The 5fσ level of NeH¹⁰⁺ at R = 1.5 bohr

An electron in ℝ³ has H = −½Δ − 10/r_A − 1/r_B in atomic units, with A and B fixed 1.5 apart. In ξ = (r_A+r_B)/1.5 and η = (r_B−r_A)/1.5, 5fσ has axial angular momentum m = 0, one node in ξ and 3 nodes in η. We enclose the 5fσ eigenvalue E.

Bounds are rounded outwards (lower ones down, upper ones up). Gaps and percentages come from the printed numbers, unless stated otherwise.

At R = 0 the level is the 5f state of charge 11, at −121/50. 2sσ, 3pσ, 4dσ and 5fσ never cross, so at large R they end at −25/2 (n = 2 on A), −50/9 (n = 3 on A), −25/8 (n = 4 on A) and −2 (n = 5 on A), 5fσ with parabolic numbers n₁ = 1, n₂ = 3.

With E = −(8/9)p², 2r_Ar_B(H−E) splits into
X = −∂(ξ²−1)∂ + p²(ξ²−1) − 16.5ξ on ξ > 1 and Y = −∂(1−η²)∂ + p²(1−η²) − 13.5η on |η| < 1.
Let α be X's second eigenvalue, and β Y's fourth. Both grow with p, and they cancel at the p of 5fσ. So any p and λ with α ≥ λ ≥ −β prove E ≥ −(8/9)p², and the reverse inequalities prove the reverse.

For a lower bound take p = 1.725 and λ = −15.4, and put ν = 16.5/2p = 110/23 and x = 3.45(ξ−1). Expand in Laguerre functions, f = e^(−x/2) Σ cₖLₖ(x). X is the diagonal 6.9(k+1/2) − ν(ν−1) − 16.5, plus D†D with D = x d/dx + x/2 − 87/23. D†D is a sum of squares that link neighbouring k. Dropping the squares that reach k ≥ 4 can only lower X + 15.4. It leaves a diagonal tail ≥ 11.8 and this form, exact in the proof and rounded here:
−15.74c₀² − 8.841c₁² − 1.941c₂² + 4.959c₃² + (3.783c₀ + c₁)² + (2.783c₁ + 2c₂)² + (1.783c₂ + 3c₃)².
Gaussian elimination, here and below on the exact form, gives the pivots −1.43 (c₀), 9.89 (c₁), 2.11 (c₂), 0.374 (c₃). Each negative one counts an eigenvalue under λ, and with one negative pivot, α ≥ −15.4.

On series Σ (2l+1)uₗPₗ(η) of Legendre polynomials, Y − 15.4 has the form Σ [(2l+1)(l²+l−28.9)uₗ² + 13.5(l+1)(uₗ−uₗ₊₁)² + 2.975625(l+1)(l+2)(uₗ−uₗ₊₂)²/(2l+3)]. Dropping the squares that reach l ≥ 7 leaves a tail ≥ 27.1 and this symmetric 7×7 band matrix:
l | diagonal | to l+1 | to l+2 | pivot
0 | −13.42 | −13.5 | −1.984 | −13.4
1 | −36.63 | −27 | −3.571 | −23.0
2 | −39.92 | −40.5 | −5.101 | −12.5
3 | −13.62 | −54 | −6.613 | 94.3
4 | 54.62 | −67.5 | −8.115 | 40.5
5 | 167.2 | −81 | – | 45.0
6 | 259.4 | – | – | 57.2
With 3 negative pivots, β ≥ 15.4 and E ≥ −(8/9)(1.725)² ≥ −2.645.

For an upper bound keep every square, but set the coefficients with k ≥ 4 or l ≥ 7 to zero, which can only raise α and β. At p = 1.705, λ = −15.6 and ν = 150/31, X + 15.6 gives
−16.06c₀² − 9.244c₁² − 2.424c₂² + 4.396c₃² + (3.839c₀ + c₁)² + (2.839c₁ + 2c₂)² + (1.839c₂ + 3c₃)² + (0.8387c₃)²,
with pivots −1.33 (c₀), 10.9 (c₁), 2.00 (c₂), −1.11 (c₃), so α < −15.6. Y − 15.6 gives Σ [(2l+1)(l²+l−29.1)uₗ² + 13.5(l+1)(uₗ−uₗ₊₁)² + 2.907025(l+1)(l+2)(uₗ−uₗ₊₂)²/(2l+3)]:
l | diagonal | to l+1 | to l+2 | pivot
0 | −13.66 | −13.5 | −1.938 | −13.7
1 | −37.31 | −27 | −3.488 | −24.0
2 | −41.08 | −40.5 | −4.983 | −14.6
3 | −15.25 | −54 | −6.460 | 78.6
4 | 52.51 | −67.5 | −7.928 | 32.4
5 | 174.3 | −81 | – | 18.7
6 | 362.0 | – | – | −158
With 4 negative pivots, β < 15.6 and E < −2.584.

Keeping N Laguerre and L Legendre terms, and tuning p, gives these bounds on E. The spreads are the distances between the two bounds on α, and on β, at the true p.
N | L | α spread | β spread | lower | upper | gap/(−E) | time
0 | 0 | – | – | −11.1 | none | – | 8 ms
3 | 5 | 0.9 | 2 | −2.92 | −2.27 | 25% | 9 ms
4 | 7 | 0.03 | 0.1 | −2.629 | −2.600 | 1.1% | 8 ms
5 | 9 | 2×10⁻⁵ | 0.0003 | −2.605747 | −2.605679 | 0.0026% | 8 ms
5 | 11 | 2×10⁻⁵ | 2×10⁻⁷ | −2.6056860 | −2.6056821 | 0.00015% | 8 ms
6 | 11 | 4×10⁻⁷ | 2×10⁻⁷ | −2.60568440 | −2.60568429 | 4.2×10⁻⁶% | 8 ms
The first row, with no squares, solves 6p + 8.25/p − 68.0625/p² = 18. With long cuts but one whole group of squares omitted, the bound is −7.35 without 13.5(1−η) (182% too low), −3.79 without D†D (45% too low) and −2.90 without p²(1−η²) (11% too low).

Uncertified, the eigenfunctions of X and Y for 5fσ have ⟨ξ⟩ = 1.972, ⟨ξ²⟩ = 5.195, ⟨η⟩ = −0.336 and ⟨η²⟩ = 0.568. So ⟨1/r_A⟩ = (4/3)(1.972 − 0.336)/(5.195 − 0.568) = 0.471, ⟨1/r_B⟩ = (4/3)(1.972 + 0.336)/(5.195 − 0.568) = 0.665. Their unrounded values give ⟨−½Δ⟩ = 2.77 and, by the virial theorem, dE/dR = −0.11.

Changing the number of ξ nodes from 1, cuts that reach a gap of 0.01% before rounding give:
level | ξ, η nodes | p | N | L | E
4fσ | 0, 3 | 2.2 | 4 | 9 | [−4.2016, −4.2011]
5fσ | 1, 3 | 1.7 | 5 | 9 | [−2.6058, −2.6056]
6fσ | 2, 3 | 1.4 | 6 | 9 | [−1.7795, −1.7793]
7fσ | 3, 3 | 1.2 | 9 | 9 | [−1.2939, −1.2938]
8fσ | 4, 3 | 1.1 | 13 | 9 | [−0.98362, −0.98360]
Written as −121/(2(n−δ)²), their midpoints have the quantum defects δ ≈ 0.205, 0.181, 0.169, 0.162 and 0.157.